Heat-bath dynamics of the paths of a 3-state Markov chain

A doubly infinite sequence of the letters a, b, c is a stationary Markov chain, whose transition matrix is [[4,1,1], [2,3,1], [1,2,3]]/6. At rate 1 each site is redrawn given all the others. Bound the generator's gap Δ in equilibrium.

All bounds are rounded outwards (lower ones down, upper ones up). The percentage width comes from the printed bounds, as does the percentage after “at least”, which is rounded down.

Minus the generator is H = Σhᵢ, with projectors hᵢ = 1 − (conditional average over site i). In each context, with a dot for that site, the odds of a:b:c are
16:2:1 in a·a
4:3:2 in a·b
4:1:3 in a·c
8:6:1 in b·a
2:9:2 in b·b
2:3:3 in b·c
4:4:3 in c·a
1:6:6 in c·b
1:2:9 in c·c

Path coupling gives Δ ≥ κ if a one-site difference between two copies always heals faster, by κ, than it spreads. The difference heals at rate 1, and spreads at the total variation by which it shifts a neighbour's law. When the site beyond is a, b, c, that is:
difference | left | right | worst total
a/b | 68/171, 74/195, 41/143 | 88/285, 14/39, 1/4 | 1682/2223
a/c | 13/38, 37/120, 21/44 | 100/209, 43/117, 5/12 | 799/836
b/c | 5/24, 33/104, 23/78 | 34/165, 4/13, 3/8 | 9/13
So κ = 1 − 799/836 = 37/836.

H² is H plus anticommutators, and only nearby ones can be negative. They obey {hᵢ,hⱼ} ≥ −c(hᵢ + hⱼ), with c the largest canonical correlation below 1 between the two sites, given the rest. The leading cases, one for each nonzero value:
context | joint weights | c²
a··a | [[64,8,4], [8,6,1], [4,4,3]] | 238260x² − 43427x + 1024 = 0, x = 0.154
a··b | [[16,12,8], [2,9,2], [1,6,6]] | 173394x² − 31109x + 1152 = 0, x = 0.127
a··c | [[16,4,12], [2,3,3], [1,2,9]] | 32832x² − 6073x + 216 = 0, x = 0.137
b··a | [[32,4,2], [24,18,3], [4,4,3]] | 271700x² − 47871x + 1536 = 0, x = 0.134
b··b | [[8,6,4], [6,27,6], [1,6,6]] | 593190x² − 113659x + 5184 = 0, x = 0.117
b··c | [[8,2,6], [6,9,9], [1,2,9]] | 37440x² − 7201x + 324 = 0, x = 0.121
c··a | [[16,2,1], [16,12,2], [12,12,9]] | 0.144
c··b | [[4,3,2], [4,18,4], [3,18,18]] | 652509x² − 122044x + 5184 = 0, x = 0.122
c··c | [[4,1,3], [4,6,6], [3,6,27]] | 4576x² − 967x + 36 = 0, x = 0.163
So c ≤ 0.404: H² ≥ (1 − 2c)H gives Δ ≥ 0.192.

The transfer matrix on a, b, c is [[4,1,1], [2,3,1], [1,2,3]]/6. From (3x − 1)²(x − 1) = 0 its top eigenvalue is 1, with left vector (7, 5, 4) and right (1, 1, 1). So P(aa) = 7/24, P(ab) = 7/96, P(ac) = 7/96, P(ba) = 5/48, P(bb) = 5/32, P(bc) = 5/96, P(ca) = 1/24, P(cb) = 1/12, P(cc) = 1/8.

Upper bounds. A test function Σₓe^(ikx)uₓ gives Δ ≤ f/S, its Dirichlet form over its variance, per site. Below, [w] is 1 where the string w occurs and 0 elsewhere. For u = [a] − [c] at k = 0, f sums probability × rate × |change|² over one direction of each move that contributes: a(b→a)a 7/288 × 16/19 × 1; a(b→a)b 7/192 × 4/9 × 1; a(b→a)c 7/576 × 1/2 × 1; a(c→a)a 7/576 × 16/19 × 4; a(c→a)b 7/288 × 4/9 × 4; a(c→a)c 7/192 × 1/2 × 4; a(c→b)a 7/576 × 2/19 × 1; a(c→b)b 7/288 × 1/3 × 1; a(c→b)c 7/192 × 1/8 × 1; b(b→a)a 5/96 × 8/15 × 1; b(b→a)b 5/64 × 2/13 × 1; b(b→a)c 5/192 × 1/4 × 1; b(c→a)a 5/576 × 8/15 × 4; b(c→a)b 5/288 × 2/13 × 4; b(c→a)c 5/192 × 1/4 × 4; b(c→b)a 5/576 × 2/5 × 1; b(c→b)b 5/288 × 9/13 × 1; b(c→b)c 5/192 × 3/8 × 1; c(b→a)a 1/36 × 4/11 × 1; c(b→a)b 1/24 × 1/13 × 1; c(b→a)c 1/72 × 1/12 × 1; c(c→a)a 1/48 × 4/11 × 4; c(c→a)b 1/24 × 1/13 × 4; c(c→a)c 1/16 × 1/12 × 4; c(c→b)a 1/48 × 4/11 × 1; c(c→b)b 1/24 × 6/13 × 1; c(c→b)c 1/16 × 1/6 × 1. S is the Fourier sum of the covariances at all distances. The best few distinct bounds from each length of string, with k the best multiple of π/2 or π/3 for each u:
u | mean | covariance at distance 0, 1, … | k | S | f | Δ ≤
[a] | 7/16 | 63/256, 77/768, 91/2304 | 0 | 147/256 | 0.1726 | 0.301
[c] | 1/4 | 3/16, 1/16, 1/48 | 0 | 3/8 | 0.1455 | 0.388
[a] − [b] | 1/8 | 47/64, 49/192, 17/192 | 0 | 97/64 | 0.560 | 0.370
[a] − [c] | 3/16 | 167/256, 205/768, 27/256 | 0 | 391/256 | 0.456 | 0.299
[aa] | 7/24 | 119/576, 7/64, 77/1728 | 0 | 329/576 | 0.224 | 0.393
[cc] | 1/8 | 7/64, 3/64, 1/64 | 0 | 1/4 | 0.1391 | 0.557
[aaa] | 7/36 | 203/1296, 119/1296, 7/144 | 0 | 217/432 | 0.2484 | 0.495
[ccc] | 1/16 | 15/256, 7/256, 3/256 | 0 | 19/128 | 0.1086 | 0.732
Optimizing u on 2, 3, 4, 5 sites (6, 18, 54, 162 parameters, 0.2 s) gives Δ ≤ 0.2900, 0.2895, 0.2894, 0.2894 at k = 0.

Lower bounds. Let εₘ be the least nonzero level of m consecutive terms with the worst fixed boundary. Terms more than 1 apart commute, so their products are ≥ 0, and ‖h‖ ≤ 1. Squaring the block and adding its translates, as Knabe did, then gives Δ ≥ (mεₘ − 1)/(m − 1). Gosset and Mozgunov's weights j(m + 1 − j) on the terms give (35/32)(ε₅ − 1/7) at m = 5. A semidefinite program also finds a γ for which H² − γH splits into positive m-term pieces and positive distant products, so Δ ≥ γ.
m | largest matrix | εₘ ≥ | that boundary | Knabe | Gosset–Mozgunov | unknowns in the program | γ | seconds
2 | 9 | 0.5961 | c…c | 0.1922 | 0.1922 | 27 | 0.273 | 0.03
3 | 27 | 0.4618 | c…c | 0.1927 | 0.224 | 324 | 0.2852 | 0.1
4 | 81 | 0.3979 | a…a | 0.1972 | 0.235 | – | not run | 0.02
5 | 243 | 0.3622 | c…a | 0.202 | 0.239 | – | not run | 0.2

So 0.2852 ≤ Δ ≤ 0.2894, a width of 1.5% of the upper bound. The level ε₅ exceeds Δ by at least 25%.